An electron and a repulsive charge in a disc with a magnetic field and a flux line: Temple and Lehmann bounds

In effective atomic units, H = ½(−i∇ + A)² + 1/r acts in the 2D continuum region r < 1, with ψ = 0 at r = 1. The vector potential A_φ = 4r + 0.5/r describes a uniform field B = 8 and a line of 0.5 flux quanta at the centre. States go as e^(imφ). The wave function is regular at r = 0. Enclose E, the second level with m = −1. Levels are counted within that sector.

Bounds, including intermediate ones, are rounded outwards (lower ones down, upper ones up). Gaps and percentages come from the printed numbers.

If E < ρ ≤ E₃, the third level, then (H − E)(H − ρ) ≥ 0. That gives Temple's E ≥ ⟨H⟩ − variance/(ρ − ⟨H⟩) whenever ⟨H⟩ < ρ. Here ½(m/r + A_φ)² = 0.125/r² − 2 + 8r², so the kinetic energy has angular momentum 1/2. Since 1/r − 2 + 8r² ≥ 1.77, and the third level without it is at least 44.41, E₃ ≥ 46.18. Rounding down, take ρ = 46.

Put r = x and write the radial function as r^(1/2) f(x). On 0 < x < 1,
  Hf = [−x f″ − 2f′ + (2 − 4x + 16x³)f]/(2x).
The measure is x² dx, and f needs f(1) = 0. The first four basis functions are
  f₁ = 1 − x,  Hf₁ = 2/x − 3 + 2x + 8x² − 8x³
  f₂ = x − x²,  Hf₂ = −1/x + 4 − 3x + 2x² + 8x³ − 8x⁴
  f₃ = x² − x³,  Hf₃ = −3 + 7x − 3x² + 2x³ + 8x⁴ − 8x⁵
  f₄ = x³ − x⁴,  Hf₄ = −6x + 11x² − 3x³ + 2x⁴ + 8x⁵ − 8x⁶
i, j | ⟨fᵢ, fⱼ⟩ | ⟨fᵢ, Hfⱼ⟩ | ⟨Hfᵢ, Hfⱼ⟩
1, 1 | 1/30 | 109/420 | 782/315
1, 2 | 1/60 | 11/84 | 1457/1260
2, 2 | 1/105 | 121/1260 | 1117/693
1, 3 | 1/105 | 5/63 | 14123/13860
2, 3 | 1/168 | 22/315 | 2099/1386
3, 3 | 1/252 | 527/9240 | 8312/5005
1, 4 | 1/168 | 67/1260 | 91/99
2, 4 | 1/252 | 23/440 | 51581/36036
3, 4 | 1/360 | 641/13860 | 204679/120120
4, 4 | 1/495 | 2869/72072 | 30349/16380

The 2×2 secular equation 21ε² − 692ε + 4114 = 0 has roots 7.7837 and 25.169 (rounded up), so E ≤ 25.169. Lehmann's vector, which maximizes the Temple bound, is near
  f = 6f₁ − 13f₂ = 6 − 19x + 13x²,
  Hf = 25/x − 70 + 51x + 22x² − 152x³ + 104x⁴,
with ⟨H⟩ = 6481/264 ≈ 24.55 and variance 263.0. Subtracting 263.0/21.45 ≈ 12.26 gives E ≥ 12.2.
The 3×3 secular equation 198ε³ − 17673ε² + 404400ε − 2140732 = 0 has roots 7.6069, 25.161 and 56.491 (rounded up), so E ≤ 25.161. Lehmann's vector is near
  f = 3f₁ − 5f₂ − 2f₃ = 3 − 8x + 3x² + 2x³,
  Hf = 11/x − 23 + 7x + 20x² − 68x³ + 24x⁴ + 16x⁵,
with ⟨H⟩ = 10260/407 ≈ 25.21 and variance 261.0. Subtracting 261.0/20.79 ≈ 12.55 gives E ≥ 12.6.
The 4×4 secular equation ε⁴ − 194.6294ε³ + 11301.02ε² − 216703.8ε + 1.076421e6 ≈ 0 has roots 7.6016, 23.410, 56.440 and 107.18 (rounded up), so E ≤ 23.410. Lehmann's vector is near
  f = 3f₁ + 9f₂ − 44f₃ + 28f₄ = 3 + 6x − 53x² + 72x³ − 28x⁴,
  Hf = −3/x + 159 − 497x + 482x² − 124x³ − 368x⁴ + 576x⁵ − 224x⁶,
with ⟨H⟩ = 348679/14846 ≈ 23.486 and variance 6.626. Subtracting 6.626/22.51 ≈ 0.294 gives E ≥ 23.192.

More polynomials close the gap, which is given relative to Δ = E₃ − E ≈ 25.1:
functions | Ritz upper | Temple with Ritz's vector | Lehmann lower | gap/Δ | seconds
2 | 26 | 12 | 12 | 0.56 | 0.002
3 | 26 | 12 | 12 | 0.56 | 0.003
4 | 23.41 | 22.82 | 23.21 | 0.0080 | 0.004
5 | 23.41 | 22.83 | 23.21 | 0.0080 | 0.005
7 | 23.3788 | 23.3719 | 23.3765 | 9.2e-5 | 0.008
9 | 23.3785923 | 23.3785655 | 23.3785841 | 3.3e-7 | 0.01
12 | 23.37859195853 | 23.37859195641 | 23.37859195798 | 2.2e-11 | 0.02

The lower bound that each floor gives, with four functions (the last is min Hψ/ψ for a polynomial with two nodes):
floor | ρ | Lehmann
potential's minimum | 46.18 | 23.217
local energy | 48.5 | 23.240
At ρ = 46, raising the lower bound from 23.21 to 23.37859195798 closes 84% of the 4-function gap.

Local-energy bounds on the same level with ∂ψ/∂r = −σψ at r = 1:
σ | lower | upper
0 | 14.278 | 14.279
1 | 15.422 | 15.423
10 | 20.315 | 20.316
∞ (ψ = 0) | 23.378 | 23.379